BC₆⁴⁰⁺ as a centred hexagon, lowest π state: a lower bound from the local energy, built term by term

An electron moves around these fixed nuclei, with positions (x, y, z) in bohr:
  1: charge 5 at (0, 0, 0)
  2: charge 6 at (0.8, 0, 0)
  3: charge 6 at (0.4, 0.693, 0)
  4: charge 6 at (−0.4, 0.693, 0)
  5: charge 6 at (−0.8, 0, 0)
  6: charge 6 at (−0.4, −0.693, 0)
  7: charge 6 at (0.4, −0.693, 0)
E is the lowest level that is odd in z. In atomic units, without the constant repulsion between the nuclei, H = −∇²/2 + V, where V is the sum over the nuclei of −(charge)/(distance from the nucleus). The lowest such state is χ = z times a positive function, as it has no nodes beyond those that its symmetry forces. Since ∇²χ = 0, ∇²(χf) = χΔf, where Δf = ∇²f + 2∇χ·∇f/χ.
A variational calculation with many Gaussians gives E ≈ −42.22 (computed). The task is to prove a lower bound without a basis set.

Terms that are alike share a coefficient, and are written as sums:
  Σ is over all the nuclei
  Σ_A is over nucleus 1
  Σ_B is over nuclei 2, 3, 4, 5, 6 and 7
  Σ_K is over the pairs (1, 2), (1, 3), (1, 4), (1, 5), (1, 6) and (1, 7), 0.80 apart
  Σ_L is over the pairs (2, 3), (2, 7), (3, 4), (4, 5), (5, 6) and (6, 7), 0.80 apart
  Σ_T is over the triples (1, 2, 3), (1, 2, 7), (1, 3, 4), (1, 4, 5), (1, 5, 6) and (1, 6, 7)
Inside a sum, a, b and d are the electron's distances from the first, second and third nucleus. So |∇a| = 1 and Δa = 4/a, and c = ∇a·∇b is the cosine of the angle between the directions to the two nuclei. Also r² = x² + y² + z².

The local energy of φ = χ exp(−S) is
  W = Hφ/φ = V + ΔS/2 − |∇S|²/2.
For any state ψ of this symmetry, integration by parts gives ⟨ψ|H − W|ψ⟩ = ∫|∇ψ − ψ∇φ/φ|²/2 ≥ 0, so E ≥ inf W (Barta's inequality). Here S must be finite inside the region. It may have cusps, but no kink across a surface, which would add a delta function to W. W is concave in the coefficients of S, so optimizing them is a convex problem with one constraint for each configuration, and only a few constraints are active. Adding a multiple of f to S changes W at the rate Δf/2 − ∇S·∇f. It can raise the best bound by at most its coefficient times the sum of these rates, weighted by the active constraints' Lagrange multipliers. Limits are for ε → 0⁺. Where W diverges, the constraint is that its leading coefficient is not negative, and the rates are those of that coefficient. The rates use the printed coefficients. Multipliers and optimized values are only computed. The multipliers add up to 1, apart from those where W diverges, and negligible ones are left out. “Proved” means that W ≥ the bound was verified for all configurations by interval arithmetic on boxes, with 1/r as a coordinate far away, and with each pole bounded through its coefficient. Proved bounds are rounded down, and the gaps and their percentages come from the bounds and E as printed.

Start with S = α Σ_A(a) + β Σ_B(a), a product of orbitals on all the nuclei. W's poles at the nuclei must not be negative, so α ≥ 5/2 and β ≥ 3. But far away all the ∇a are parallel, so |∇S|² tends to at least 1681/4, and the best bound is only −1681/8. S needs each cusp only near its own nucleus.

Each new term comes from a scan of simple ones, with additive constants sized from the variational calculation. Every candidate in turn is added, with all the coefficients roughly optimized, and one is picked by how close its bound comes to the computed E, with a penalty for a long formula. The other candidates shown are sampled afterwards, favouring those that gain, but leaving out any that beat it or nearly tie. Pairs of the candidates shown are tried too, though some may be skipped. A pair is kept only if it looks clearly better than those tried that include the term picked and have no tiny coefficient. The search also tries dropping a term that it added earlier, or changing any additive constant in it. These tries are reported only when they are adopted.

Round 1. About 150 candidates are tried for a term γf, including these:
  f = Σ_K((a − b)²/(a + b)²), Δf = Σ_K(8(a − b)/(a(a + b)²) − 8(a − b)/(b(a + b)²) + 4(1 − c)/(a + b)² − 8(a − b)²/(a(a + b)³) − 8(a − b)²/(b(a + b)³) + 12(1 + c)(a − b)²/(a + b)⁴).
  f = Σ_L(ln(a + b)), Δf = Σ_L(4/(a(a + b)) + 4/(b(a + b)) − 2(1 + c)/(a + b)²).
  f = Σ_K(ab/(0.5 + a + b)), Δf = Σ_K(4a/(b(0.5 + a + b)) + 4b/(a(0.5 + a + b)) + 2c/(0.5 + a + b) − 2a(3 + c)/(0.5 + a + b)² − 2b(3 + c)/(0.5 + a + b)² + 4ab(1 + c)/(0.5 + a + b)³).
  f = ln(5 Σ_A(exp(−2.5a)) + Σ_B(exp(−2.5a))).
With all the coefficients optimized again:
  f | best γ | bound
  Σ_K((a − b)²/(a + b)²) | −0.65 | −48.85
  Σ_L(ln(a + b)) | 2.5 | −50.93
  Σ_K(ab/(0.5 + a + b)) | 5.1 | −45.42
  ln(5 Σ_A(exp(−2.5a)) + Σ_B(exp(−2.5a))) | −2.2 | −42.57
Keep ln(5 Σ_A(exp(−2.5a)) + Σ_B(exp(−2.5a))), so that S = α Σ_A(a) + β Σ_B(a) + γ ln(5 Σ_A(exp(−2.5a)) + Σ_B(exp(−2.5a))).
With γ = −2.2, β = 0.74 and α = −2.23, E ≥ −42.58 is proved, which leaves a gap of 0.36 to the computed E.
At the optimum, the active constraints are:
  (1) (0.46, 0, 0.37), 0.50 from nucleus 2: multiplier 1
  (2) (ε, 0, 0), on nucleus 1: εW → 2α − 4.3γ − 5 (to three digits), multiplier 0.34

Round 2. About 130 candidates are tried for a term δf, including these:
  f = 1/(0.2 + r²), Δf = 8r²/(0.2 + r²)³ − 10/(0.2 + r²)².
  f = ln(0.5 Σ_A(exp(−3a)) + Σ_B(exp(−3a))).
  f = ln(0.2 Σ_A(exp(−3a)) + Σ_B(exp(−3a))).
  f = Σ_B(1/(0.05 + a²)), Δf = Σ_B(8a²/(0.05 + a²)³ − 10/(0.05 + a²)²).
With all the coefficients optimized again:
  f | rates at (1), (2) | weighted sum | best δ | bound
  1/(0.2 + r²) | 7.8, 0 | 7.8 | 0.027 | −42.45
  ln(0.5 Σ_A(exp(−3a)) + Σ_B(exp(−3a))) | 0.18, −2.9 | −0.81 | −0.17 | −42.50
  ln(0.2 Σ_A(exp(−3a)) + Σ_B(exp(−3a))) | −0.30, −1.6 | −0.84 | −0.15 | −42.50
  Σ_B(1/(0.05 + a²)) | 12, 0 | 12 | 0.0049 | −42.52
Keep 1/(0.2 + r²), so that S = α Σ_A(a) + β Σ_B(a) + γ ln(5 Σ_A(exp(−2.5a)) + Σ_B(exp(−2.5a))) + δ/(0.2 + r²).
With δ = 0.03, γ = −2.24, β = 0.727 and α = −2.177, E ≥ −42.46 is proved, which leaves a gap of 0.24.
At the optimum, the active constraints are:
  (1) (0.51, 0, 0.396), 0.49 from nucleus 2: multiplier 0.86
  (2) (0, 0, 0.19), 0.19 from nucleus 1: multiplier 0.11
  (3) (0.33, 0, 0), 0.33 from nucleus 1: multiplier 0.03

Round 3. About 120 candidates are tried for a term ηf, including these:
  f = z²/(0.05 + r²)², Δf = 6/(0.05 + r²)² − 36z²/(0.05 + r²)³ + 24r²z²/(0.05 + r²)⁴.
  f = ln(5 Σ_A(exp(−4a)) + Σ_B(exp(−4a))).
  f = z²/(0.5 + r²)², Δf = 6/(0.5 + r²)² − 36z²/(0.5 + r²)³ + 24r²z²/(0.5 + r²)⁴.
  f = Σ_T(ln(a² + b² + d²)).
One more from the sample is left out, because its weighted sum of rates is unreliable.
With all the coefficients optimized again:
  f | rates at (1), (2), (3) | weighted sum | best η | bound
  z²/(0.05 + r²)² | 4.9, −360, 120 | −32 | −0.00014 | −42.443
  ln(5 Σ_A(exp(−4a)) + Σ_B(exp(−4a))) | 4.4, −26, −12 | 0.56 | 0.14 | −42.406
  z²/(0.5 + r²)² | −0.51, 2.6, 8.1 | 0.090 | no gain (meaning under about 1% of what is left to gain)
  Σ_T(ln(a² + b² + d²)) | −9.4, 34, 45 | −3.0 | −0.0051 | −42.439
Keep ln(5 Σ_A(exp(−4a)) + Σ_B(exp(−4a))), so that S = α Σ_A(a) + β Σ_B(a) + γ ln(5 Σ_A(exp(−2.5a)) + Σ_B(exp(−2.5a))) + δ/(0.2 + r²) + η ln(5 Σ_A(exp(−4a)) + Σ_B(exp(−4a))).
With η = 0.14, δ = 0.02, γ = −2.6, β = 0.714 and α = −2.444, E ≥ −42.41 is proved, which leaves a gap of 0.19.
At the optimum, the active constraints are:
  (1) (0.42, 0, 0.37), 0.53 from nucleus 2: multiplier 0.63
  (2) (0.25, 0.13, 0.19), 0.34 from nucleus 1: multiplier 0.16
  (3) (1, 0, 0.33), 0.39 from nucleus 2: multiplier 0.14
  (4) (0, 0, 0.23), 0.23 from nucleus 1: multiplier 0.07

Round 4. About 110 candidates are tried for a term ζf, including these:
  f = Σ_K(ab/(0.1 + a + b)), Δf = Σ_K(4a/(b(0.1 + a + b)) + 4b/(a(0.1 + a + b)) + 2c/(0.1 + a + b) − 2a(3 + c)/(0.1 + a + b)² − 2b(3 + c)/(0.1 + a + b)² + 4ab(1 + c)/(0.1 + a + b)³).
  f = ln(0.5 + r²), Δf = 10/(0.5 + r²) − 4r²/(0.5 + r²)².
  f = ln(Σ(exp(−6a))), for which, with m for the sum, ∇m = Σ((−6 exp(−6a))∇a), Δm = Σ((36 − 24/a) exp(−6a)) and Δf = Δm/m − |∇m|²/m².
  f = z²/(0.5 + r²), Δf = 6/(0.5 + r²) − 18z²/(0.5 + r²)² + 8r²z²/(0.5 + r²)³.
  f = Σ_B(1/(0.05 + a²)).
  f = Σ_K(ln(a² + b²)), Δf = Σ_K(20/(a² + b²) − 4a²/(a² + b²)² − 4b²/(a² + b²)² − 8abc/(a² + b²)²).
  f = Σ_K(ln(0.2 + ab)), Δf = Σ_K(4a/(b(0.2 + ab)) + 4b/(a(0.2 + ab)) + 2c/(0.2 + ab) − a²/(0.2 + ab)² − b²/(0.2 + ab)² − 2abc/(0.2 + ab)²).
With all the coefficients optimized again:
  f | rates at (1), (2), (3), (4) | weighted sum | best ζ | bound
  Σ_K(ab/(0.1 + a + b)) | −1.65, 7.15, −11.0, 15.4 | −0.36 | −0.093 | −42.400
  ln(0.5 + r²) | −0.31, 4.2, −5.7, 5.7 | 0.078 | 0.050 | −42.404
  ln(Σ(exp(−6a))) | 4.5, −6.9, 6.3, −24 | 0.93 | no gain
  z²/(0.5 + r²) | −0.37, 2.8, 0.58, 1.2 | 0.38 | 0.021 | −42.402
  Σ_B(1/(0.05 + a²)) | 12, −18, 86, 4.1 | 17 | 0.0045 | −42.345
  Σ_K(ln(a² + b²)) | −3.5, 39, −42, 36 | 0.68 | no gain
  Σ_K(ln(0.2 + ab)) | −7.3, 28, −36, 58 | −1.1 | −0.016 | −42.399
Keep Σ_B(1/(0.05 + a²)), so that S = α Σ_A(a) + β Σ_B(a) + γ ln(5 Σ_A(exp(−2.5a)) + Σ_B(exp(−2.5a))) + δ/(0.2 + r²) + η ln(5 Σ_A(exp(−4a)) + Σ_B(exp(−4a))) + ζ Σ_B(1/(0.05 + a²)).
With ζ = 0.0045, η = 0.19, δ = 0.009, γ = −2.73, β = 0.745 and α = −2.646, E ≥ −42.347 is proved, which leaves a gap of 0.13.

So far, S = −2.646 Σ_A(a) + 0.745 Σ_B(a) − 2.73 ln(5 Σ_A(exp(−2.5a)) + Σ_B(exp(−2.5a))) + 0.009/(0.2 + r²) + 0.19 ln(5 Σ_A(exp(−4a)) + Σ_B(exp(−4a))) + 0.0045 Σ_B(1/(0.05 + a²))
gives E ≥ −42.347. The gap is 0.30% of the binding energy, −E.

The search went further. Those steps are left out, as each gained little or was not proved, but they did lead to a better bound. The best one proved is E ≥ −42.307, which leaves a gap of 0.087, and comes from
  S = −1.866 Σ_A(a) + 0.62 Σ_B(a) − 2.566 ln(5 Σ_A(exp(−2.5a)) + Σ_B(exp(−2.5a))) + 0.032/(0.2 + r²) + 0.18 ln(5 Σ_A(exp(−4a)) + Σ_B(exp(−4a))) + 0.0037 Σ_B(1/(0.05 + a²)) − 0.057 ln(0.03 Σ_A(exp(−4a)) + Σ_B(exp(−4a))) + 0.004 Σ_K(1/(0.2 + ab)) + 0.0008 Σ_K(ln(0.05 + (a − b)²)).